A particle in a polyomino of 16 squares with four partitions

· A B C · ·
· D E F G H
· I J K L ·
M N O P · ·

A to P are unit squares. Walls of zero thickness stand between D and I, between F and K, between J and K and between O and P. Bound the lowest eigenvalue λ of the continuum −∇² in the lettered region, with ψ = 0 on its walls. Which shared edges matter most to the lower bound?

Bounds are rounded outwards (lower ones down, upper ones up). Gaps and losses come from the printed bounds.

Enlarging the region lowers λ, so the enclosing 6×4 box gives λ ≥ π²(1/36 + 1/16) ≥ 0.8910. Rounding it into a disc of the same area 16 also lowers it (Faber–Krahn), so λ ≥ 2.4048²π/16 ≥ 1.135. Along a wall-to-wall chord of length ℓ, the kinetic energy is at least π²/ℓ² per unit probability. Summed over the axis-parallel chords through a point, 1/ℓ² is 1/25 + 1/16 = 41/400 in E; 1/16 + 1/9 = 25/144 in B and O; 1/25 + 1/4 = 29/100 in D, F and G; 1/16 + 1/4 = 5/16 in J; 1/9 + 1/4 = 13/36 in A, C and N; 1/4 + 1/4 = 1/2 in I, K and L; and no less in H, M and P. So λ ≥ 41π²/400 ≥ 1.011.

The inscribed 3×2 rectangle ABCDEF gives λ ≤ 13π²/36 ≤ 3.565. A better trial state mixes the normalized ground states of three rectangles, each extended by zero: u₁ on ABCDEF (3×2, level 3.565), u₂ on DEFGH (5×1, level 10.27) and u₃ on BEJO (1×4, level 10.49). Where they overlap, (∫uᵢuⱼ, ∫∇uᵢ·∇uⱼ) is (0.439, 1.26) for u₁u₂; (0.429, 0.737) for u₁u₃; (0.264, 0.268) for u₂u₃. These are rounded to the safe side, and ψ = 20u₁ + u₂ + 2u₃ has ∫ψ² ≥ 457.936 and ∫|∇ψ|² ≤ 1588.662, so λ ≤ 3.470.

Hersch's method gives each shared edge its own number p, and adds p∫ψ² over that edge to the energy on one side and −p∫ψ² on the other, which changes nothing in total. Each square then separates into intervals with these Robin coefficients at their ends (∞ at walls), and λ is at least the lowest square's level. The table gives each interval's two coefficients and its ground state, with rounded constants and coordinates measured within the square, and adds up the exact levels, each rounded down.

square | x ends: ground state | y ends: ground state | level ≥
A | (∞, −0.5): sin(1.17x) | (−0.4, ∞): sin(1.26(1−y)) | 1.358 + 1.598 = 2.956
B | (0.5, 0.3): cos(0.861x − 0.53) | (−0.2, ∞): sin(1.43(1−y)) | 0.741 + 2.050 = 2.791
C | (−0.3, ∞): sin(1.35(1−x)) | (−0.6, ∞): sin(1.05(1−y)) | 1.829 + 1.108 = 2.937
D | (∞, −1.1): sinh(0.553x) | (∞, 0.4): sin(1.79y) | −0.307 + 3.206 = 2.899
E | (1.1, 0.9): cos(1.30x − 0.70) | (1.2, 0.2): cos(1.04y − 0.85) | 1.701 + 1.090 = 2.791
F | (−0.9, 1.4): sinh(0.809(1−x) + 0.66) | (∞, 0.6): sin(1.88y) | −0.656 + 3.533 = 2.877
G | (−1.4, 2.6): sinh(1.34(1−x) + 0.57) | (1.6, ∞): sin(2.20(1−y)) | −1.796 + 4.838 = 3.042
H | (−2.6, ∞): sinh(2.57(1−x)) | (∞, ∞): sin(πy) | −6.604 + 9.869 = 3.265
I | (∞, −1.2): sinh(0.790x) | (0.6, ∞): sin(1.88(1−y)) | −0.625 + 3.533 = 2.908
J | (1.2, ∞): sin(2.09(1−x)) | (0.6, −1.2): cosh(1.27y + 0.51) | 4.375 − 1.613 = 2.762
K | (∞, −1.8): sinh(1.68x) | (2.6, ∞): sin(2.40(1−y)) | −2.819 + 5.744 = 2.925
L | (1.8, ∞): sin(2.25(1−x)) | (∞, −1.6): sinh(1.43y) | 5.046 − 2.031 = 3.015
M | (∞, −2.6): sinh(2.57x) | (∞, ∞): sin(πy) | −6.604 + 9.869 = 3.265
N | (2.6, 0.3): sin(1.32x + 0.47) | (∞, −0.6): sin(1.05y) | 1.750 + 1.108 = 2.858
O | (−0.3, ∞): sin(1.35(1−x)) | (∞, −0.6): sin(1.05y) | 1.829 + 1.108 = 2.937
P | (∞, ∞): sin(πx) | (∞, −2.6): sinh(2.57y) | 9.869 − 6.604 = 3.265

Hence λ ≥ 2.762, set by J. Subdividing tightens this. Each row below uses the optimal p on its grid for the lower bound, and Rayleigh–Ritz with piecewise biquadratic functions for the upper one. Graded parts grow as 1:3:5:… from both ends.

parts per side | numbers p | functions | lower | upper | gap/upper | time
1 | 18 | 37 | 2.838 | 3.228 | 12% | 7 ms
2 equal | 100 | 201 | 2.976 | 3.186 | 6.6% | 20 ms
4 equal | 456 | 913 | 3.060 | 3.166 | 3.3% | 50 ms
8 equal | 1936 | 3873 | 3.105 | 3.157 | 1.6% | 0.2 s
8 graded | 1936 | 3873 | 3.127 | 3.151 | 0.76% | 0.2 s
16 graded | 7968 | 15937 | 3.1418 | 3.1487 | 0.22% | 0.9 s

The certificate's 2.762 closes 81% of the gap between Faber–Krahn's 1.135 and the upper bound 3.1487.

The undivided squares give 2.838 with optimal p. Here one edge at a time is held at p = 0, a plain Neumann cut, and the others are re-optimized.

edge | size of its best p | λ ≥ | loss
E–J | 1.19 | 2.425 | 0.413
D–E | 1.10 | 2.483 | 0.355
E–F | 0.91 | 2.528 | 0.310
I–J | 1.23 | 2.650 | 0.188
C–F | 0.58 | 2.745 | 0.093
F–G | 1.48 | 2.750 | 0.088
A–B | 0.58 | 2.780 | 0.058
M–N | 2.68 | 2.797 | 0.041
G–L | 1.66 | 2.798 | 0.040
B–E | 0.23 | 2.802 | 0.036
B–C | 0.36 | 2.808 | 0.030
I–N | 0.62 | 2.814 | 0.024
A–D | 0.37 | 2.817 | 0.021
J–O | 0.64 | 2.826 | 0.012

No other edge costs more than the last row. The largest p, 2.68 at G–H (tied with two others), isn't the most needed: its two squares hold 0.3% of the best trial state, and those of E–J hold 38%.